Bosons with density-assisted hopping on the chain at filling 1/2

Each site of the infinite chain holds any number of bosons, n = b†b. A site has 2 neighbours.
H = −Σ_⟨ij⟩ K_ij + Σ u_i, with K_ij = b_i†b_j + 0.1b_i†(n_i + n_j)b_j + h.c. and u = (3/2)n(n − 1).
Bound e, the lowest energy per site at mean density ⟨n⟩ = 1/2.

Bounds and percentage ranges are rounded outwards (lower ends down, upper ends up). Gaps and other percentages come from the printed numbers.

Anderson's bound writes H as a sum of overlapping cluster Hamiltonians h, each at least its lowest level. A chemical potential handles the density: replacing u by v = u + 1.2n shifts e by 0.6. Each h conserves N = Σ n, so small N can be diagonalized (levels at or near the minimum are rounded down, to certified floors). For the tail of large N, h is bounded by a sum of one-site floors, since K_ij ≤ κ_i + κ_j with κ = 0.9n + 0.2n².
A bond has h = −K₁₂ + ½(v₁ + v₂). On |1, 1⟩, |2, 0⟩ (symmetrized) it is [1.2, −2.2; −2.2, 2.7]. For N = 0…2 the lowest levels are 0, −0.40001, −0.3743. For whole n the floor is 0.55n² − 1.05n ≥ 0.6n − 1.1 on each end, so h ≥ 0.6N − 2.2, which is at least −0.4 from N = 3 on. So e ≥ −0.6 − 0.40001 ≥ −1.0001.

For the star of bonds around a site, let h be 0.52u + 0.75n at the centre, plus the mean of 0.48u + 0.74n − K over its 2 neighbours. For N = 0…4 the lowest levels are 0, −0.1722, −0.17269, 0.014, 0.4216. For whole n the floor is 0.58n² − 0.93n ≥ 0.6n − 0.95 on the centre and 0.26n² − 0.44n ≥ 0.6n − 1.04 on each of 2 tips, so h ≥ 0.6N − 3.03, which is at least −0.03 from N = 5 on. The stars add up to H with u replaced by u + 1.49n, so e ≥ −0.745 − 0.17269 ≥ −0.9177.

Trial states bound e from above. The best Gutzwiller product of one-site states that was found has probabilities P(0), P(1), … ≈ 0.555, 0.392, 0.051, 0.002, <0.001, … with |⟨b⟩| = 0.68. From its unrounded amplitudes, on-site energy 0.1738 and hopping −1.00385 give e ≤ −0.8300. Products of clusters of 2 sites, holding 1/2 of the bonds, give −0.8404. Matrix-product states of bond dimension 2, 4, 8 and 12 give −0.8677, −0.8721, −0.8727 and −0.8728.

In the table, a cluster's bonds first have equal weights within a class, each with its share of its ends. Then each u, n and bond gets its own weight. The chemical potential is optimized for every entry. Sectors up to the listed N are certified one by one, on symmetric states, which hold the lowest level by Perron–Frobenius. An asterisk means that the tail's floor is reached, so a higher N could do better. Gaps from the reweighted bounds to −0.8728 are relative to T = 0.990, the size of the hopping energy in the matrix-product state.
clusters | sites | N ≤ | states in the largest sector | e ≥ (equal) | e ≥ (reweighted) | gap | seconds
bonds | 2 | 24 | 13 | −1.0001 | −1.0001 | 13% | 0.05
stars | 3 | 5 | 12 | −0.9176 | −0.9175 | 4.5% | 0.04
4 consecutive sites | 4 | 6 | 44 | −0.9160 | −0.9122 | 4.0% | 0.07
5 consecutive sites | 5 | 8 | 255 | −0.8965 | −0.8931 | 2.1% | 0.2
6 consecutive sites | 6 | 13 | 4284 | −0.8974 | −0.8911 | 1.8% | 2
7 consecutive sites | 7 | 15 | 27192 | −0.8890 | −0.8842 | 1.2% | 8
8 consecutive sites | 8 | 17 | 173052 | −0.8898 | −0.8833 | 1.1% | 100
9 consecutive sites | 9 | 13 | 101850 | −0.8852 | −0.8818* | 0.91% | 30

For the 9 consecutive sites, leaving the weights of n, of u or of the bonds unoptimized gives −0.8837, −0.8844 or −0.8843. With all weights free, also making equivalent sites agree on every P(n) up to n = 4 gives −0.8813. Thus −0.8813 ≤ e ≤ −0.8728, and the Gutzwiller bound is too high by 4.3% to 5.2% of T.

With the hopping scaled by s, using reweighted 6 consecutive sites:
s | e ≥ | Gutzwiller e ≤ | its largest |⟨b⟩|
1/4 | −0.1888 | −0.1519 | 0.59
1/2 | −0.4085 | −0.3532 | 0.65
3/4 | −0.6451 | −0.5840 | 0.67
5/4 | −1.1429 | −1.0844 | 0.69
As e is concave in s, the true hopping energy at s = 1 is at least (−1.1429 + 0.8728)/0.25 = −1.0804 and at most (−0.8728 + 0.4085)/0.5 = −0.9286.